Do 4dσ and 4fπ cross in OH⁸⁺?

An electron in ℝ³ has H = −½Δ − 8/r_A − 1/r_B in atomic units, with A and B fixed R apart. In ξ = (r_A+r_B)/R and η = (r_B−r_A)/R, the level 4dσ has axial angular momentum m = 0, one node in ξ and 2 nodes in η, and 4fπ has m = 1, no node in ξ and 2 nodes in η (the names are those of the united atom). Are their energies E(R) ever equal?

Bounds are rounded outwards (lower ones down, upper ones up). The column "apart by at least" and the percentage come from the printed bounds.

4dσ starts from charge 9's 4d as −81/32 − (27/140)R². 2sσ, 3pσ and 4dσ never cross, so at large R they end at −8 (n = 2 on A), −32/9 (n = 3 on A) and −2 (n = 4 on A), 4dσ with parabolic numbers n₁ = 1, n₂ = 2. There it is about −2 − 1/R − 3/(4R²).
4fπ starts from charge 9's 4f as −81/32 − 0.04821R². 2pπ, 3dπ and 4fπ never cross, so at large R they end at −8 (n = 2 on A), −32/9 (n = 3 on A) and −2 (n = 4 on A), 4fπ with parabolic numbers n₁ = 0, n₂ = 2. There it is about −2 − 1/R − 3/(2R²).
These series put 4dσ lower at small R and 4fπ lower at large R.

With E = −2p²/R², 2r_Ar_B(H−E) is the sum of X = −∂(ξ²−1)∂ + m²/(ξ²−1) + p²(ξ²−1) − 9Rξ on ξ > 1 and Y = −∂(1−η²)∂ + m²/(1−η²) + p²(1−η²) − 7Rη on |η| < 1. 4dσ pairs X's second eigenvalue α with Y's third β, and 4fπ the lowest with the third. As α + β grows with p and vanishes at the level, a level is above a trial energy exactly when its α + β > 0 there. On Laguerre and Legendre series, X and Y are diagonal plus a sum of squares. Dropping the squares beyond a cut gives exact floors under α and β, and zeroing the coefficients beyond it gives ceilings.
At R = 1.3 and p = 1.49, 4dσ has α ≤ −9.0 and β ≤ 8.9, so α + β ≤ −0.1; 4fπ has α ≥ −13.7 and β ≥ 13.8, so α + β ≥ 0.1. So 4dσ < −2(1.49/1.3)² < 4fπ.
At R = 2 and p = 2.26, 4dσ has α ≥ −11.43 and β ≥ 11.63, so α + β ≥ 0.2; 4fπ has α ≤ −16.4 and β ≤ 16.3, so α + β ≤ −0.1. So 4fπ < −2(2.26/2)² < 4dσ.
Hence they cross between 1.3 and 2. At 2, cuts at N Laguerre and L Legendre terms give:
N | L | 4fπ | 4dσ | apart by at least | time
3 | 4 | [−3.01, −2.41] | [−3.85, −2.25] | overlap | 6 ms
3 | 6 | [−2.64, −2.58] | [−2.63, −2.49] | overlap | 6 ms
4 | 8 | [−2.5844, −2.5840] | [−2.5224, −2.5213] | 0.0616 | 6 ms

Bisecting [1.3, 2], with cuts that enclose each level to 1/30 of their difference before rounding:
R | 4dσ | 4fπ | lower | N, L (each the larger of the two levels')
1.6 | [−2.612, −2.611] | [−2.599, −2.597] | 4dσ | 4, 8
1.8 | [−2.566, −2.565] | [−2.595, −2.594] | 4fπ | 4, 8
1.7 | [−2.5883, −2.5879] | [−2.5971, −2.5969] | 4fπ | 4, 8
1.65 | [−2.5996, −2.5995] | [−2.5977, −2.5976] | 4dσ | 4, 9
1.68 | [−2.5926, −2.5925] | [−2.5974, −2.5973] | 4fπ | 4, 9
1.66 | [−2.59721, −2.59719] | [−2.59756, −2.59754] | 4fπ | 4, 9
1.655 | [−2.59837, −2.59835] | [−2.59761, −2.59759] | 4dσ | 4, 9
A crossing lies in [1.655, 1.66], a range of 0.30%. The product RE falls as R grows, by the virial theorem, so the energy there is between 1.66×(−2.5973)/1.655 ≥ −2.606 and 1.655×(−2.5983)/1.66 ≤ −2.590, using long cuts for 4dσ's floor at 1.66 and its ceiling at 1.655.

There, uncertified, 4dσ has kinetic energy 2.21, ⟨ξ⟩ = 1.84 and ⟨η⟩ = −0.21 in its eigenfunctions of X and Y, and 4fπ has 2.58, 2.00 and −0.14, so the slopes differ by 0.37/1.66 ≈ 0.22.

Since RE falls, on a stretch [x, y] the difference 4dσ − 4fπ is at least (y × 4dσ's floor at y − x × 4fπ's ceiling at x)/y:
on [3.88, 4], (3.88×2.361 − 4×2.274)/4 ≥ 0.0161;
on [3.76, 3.88], (3.76×2.374 − 3.88×2.283)/3.88 ≥ 0.0175;
on [3.64, 3.76], (3.64×2.388 − 3.76×2.292)/3.76 ≥ 0.0197;
on [3.52, 3.64], (3.52×2.402 − 3.64×2.301)/3.64 ≥ 0.0218;
on [3.39, 3.52], (3.39×2.418 − 3.52×2.312)/3.52 ≥ 0.0166;
on [3.26, 3.39], (3.26×2.435 − 3.39×2.323)/3.39 ≥ 0.0186;
on [3.14, 3.26], (3.14×2.45 − 3.26×2.34)/3.26 ≥ 0.0198;
on [2, 2.001], (2×2.584 − 2.001×2.522)/2.001 ≥ 0.0607.
With 13 more such stretches, not shown, that excludes a crossing from 2 to 4.